A Landau-level droplet of 20 bosons at L = 20 with V₀ and V₂ repulsion: bounds from pair numbers

20 bosons in the plane are restricted to one Landau level, with orbitals of angular momentum 0, 1, 2, … and total angular momentum L = 20, which leaves 627 states. A pair of relative angular momentum m (even) has the energy V_m = 1 at m = 0, 0.25 at m = 2 and 0 beyond. Bound the least interaction energy E.

After allowing for any numerical error, bounds are rounded outwards (lower ones down, upper ones up).

The energy is Σ V_m n_m, where n_m ≥ 0 is the mean number of pairs with that m, so conditions on the n_m bound it from below. The m of the 190 pairs sum to 20/2 times the part of L that isn't in the centre of mass, so Σ m n_m ≤ 20·20/2 = 200, a mean m ≤ 20/19. The optimum, on the convex hull of V_m, is n₀ = 90 and n₂ = 100, with V₀ = 1 and V₂ = 0.25, so E ≥ 90·1 + 100·0.25 → 115.00.

The guiding-centre structure factor at wave number √x is a mean square. Averaged over directions, that says S(x) = 10 exp(x/2) + Σ n_m L_m(x) ≥ 0, with Laguerre's L_m. That optimum satisfies this at all 19 points tried, so nothing is gained.

From above, the best single configuration, in the orbitals 1²⁰ (exponents are occupations), has n₀, n₂, …, n₁₄ ≈ 95.00, 95.00, 0, 0, 0, 0, 0, 0 and, from all its unrounded n_m, E ≤ 118.75. Diagonalization gives 90.00, 100.00, 0, 0, 0, 0, 0, 0 and E ≤ 115.01. So the pair bound is already sharp, to within 10⁻⁶ before rounding.

For L = 17 to 22, the best of these methods, rerun at each L, put E in [126.25, 126.26], [122.50, 122.51], [118.75, 118.76], [115.00, 115.01], [111.25, 115.01], [107.92, 112.30]. So it falls strictly on reaching L = 18, 19 and 20, where the lowest state can't be a centre-of-mass excitation.